Zero-point isotope shift between ⁶Li²⁸Si and ⁷Li²⁸Si

The ⁴Σ⁻ state of ⁶Li²⁸Si, not rotating and with electron spin ignored, is modelled in cm⁻¹ on the whole line by

H = −3.4051 d²/dx² + V, V = 17160y² − 900y³ + 700y⁴ − 300y⁵, y = 1 − e⁻ˣ < 1.

Here x = 1(r − 2.378) for a bond length r in Å, and the reduced mass 4.9507 u gives the kinetic coefficient K = 3.4051. V was fitted to CCSD(T)/def2-TZVPP energies from 1.98 to 3.09 Å (rms error 2 cm⁻¹ about its unrounded minimum) and made to keep a single well outside that range; the rounded numbers define H.

For ⁷Li²⁸Si (reduced mass 5.6093 u) V is the same and K = 3.0053. With E(K) the lowest eigenvalue, bound Δ = E(3.4051) − E(3.0053), and the rms spread of r in ⁶Li²⁸Si. All claims are about this model, not about experiment.

Bounds, including derived ones and any figure marked "at least", are rounded outwards (lower ones down, upper ones up). Percentages of Δ come from the printed bounds, and ⟨V⟩ is the printed upper bound less the kinetic energy.

Sturm's theorem gives V ≥ 16660y², a Morse curve, so at each K used below

E(K) ≥ √(16660K) − K/4.

This is 237.32 for ⁶Li²⁸Si and 223.00 for ⁷Li²⁸Si. The state exp(−px − be⁻ˣ) has kinetic energy Kp/2. For ⁶Li²⁸Si, p = 70.46 and b = 71 give 119.96167 and ⟨V⟩ ≈ 120.96731, so E ≤ 240.92898, with energy variance 2.142. For ⁷Li²⁸Si, p = 75.06 and b = 75.6 give 112.78891 and ⟨V⟩ ≈ 113.59988, so E ≤ 226.38879, with energy variance 1.681. From V ≥ 16600y², the next levels are at least 705.5 and 663.3. Temple's inequality subtracts 2.142/464.57 and 1.681/436.91, leaving the lower bounds 240.92436 and 226.38493.

Subtracting gives 10.9 ≤ Δ ≤ 18.0 with the Morse bound. But H is linear in K, so E(K) is concave, and the slope Δ/0.3998 lies between those of chords reaching a distance h further out on either side, to fictitious masses. Errors in E are then multiplied by 0.3998/h, while curvature costs more as h grows. With h = 0.5, the Morse formula gives E(3.9051) ≥ 254.09 and E(2.5053) ≥ 203.67, so

(254.09 − 240.92898)/0.5 ≤ Δ/0.3998 ≤ (226.38879 − 203.67)/0.5, or 10.5 ≤ Δ ≤ 18.2.

The table repeats this with three grades of bound on E, each also calculated at the fictitious masses. The last multiplies the trial state by a sextic in y (4 ms per mass), which gives [240.9275964, 240.9275965] and [226.3876309, 226.3876310] for the two real ones.

Δ from | Morse | Temple | Temple, 7 functions
subtraction | [10.9, 18.0] | [14.5355, 14.5441] | [14.5399654, 14.5399656]
h = 2 | [11.5, 19.5] | [12.4, 19.1] | [12.4, 19.1]
h = 0.5 | [10.5, 18.2] | [13.6, 15.8] | [13.6, 15.7]
h = 0.1 | [−1, 29] | [13.9, 15.2] | [13.9, 15.2]
h = 0.03 | [−35, 60] | [14.0, 15.1] | [14.06, 15.05]
h = 0.006 | [−227, 241] | [13.8, 15.3] | [14.09, 15.02]

With the Morse bound, subtraction (49% of Δ) beats the best chords (53%, at h = 0.5). With Temple's, subtraction (0.059% of Δ) beats the best chords (7.6%, at h = 0.03). With 7 functions, subtraction (1.4×10⁻⁶% of Δ) beats the best chords (6.4%, at h = 0.006). The table's best ends give 14.5399654 ≤ Δ ≤ 14.5399656 cm⁻¹. The harmonic rule √17160·(√3.4051 − √3.0053) = 14.63374 is too high by at least 0.093; less the Morse term 0.3998/4 it is 14.53379, too low by at least 0.0061.

The slope dE/dK is ⟨−d²/dx²⟩. Chords to K = 3.4051 ± 0.003, with 11 functions, put it between 35.2523 and 35.268, so Heisenberg's inequality gives Var x ≥ 1/(4·35.268). In the other direction, the sum rule Σₙ(Eₙ − E₀)|x₀ₙ|² = 3.4051 gives Var x ≤ 3.4051/(E₁ − E₀). From V ≥ 16600y², E₂ ≥ 1167, and Lehmann's method with 10 functions proves E₁ − E₀ ≥ 476.482. Dividing by the scale 1 Å⁻¹, the rms spread of r in ⁶Li²⁸Si lies in [8.419, 8.454] pm. A grid solution has 8.437 pm, with 0.79% of the sum rule beyond n = 1 (both uncertified). The harmonic value 8.3924 pm is too low by at least 0.026 pm.

Gaps and ratios use the printed bounds unless stated. Intermediate decimals and uncertified values are each rounded from full precision.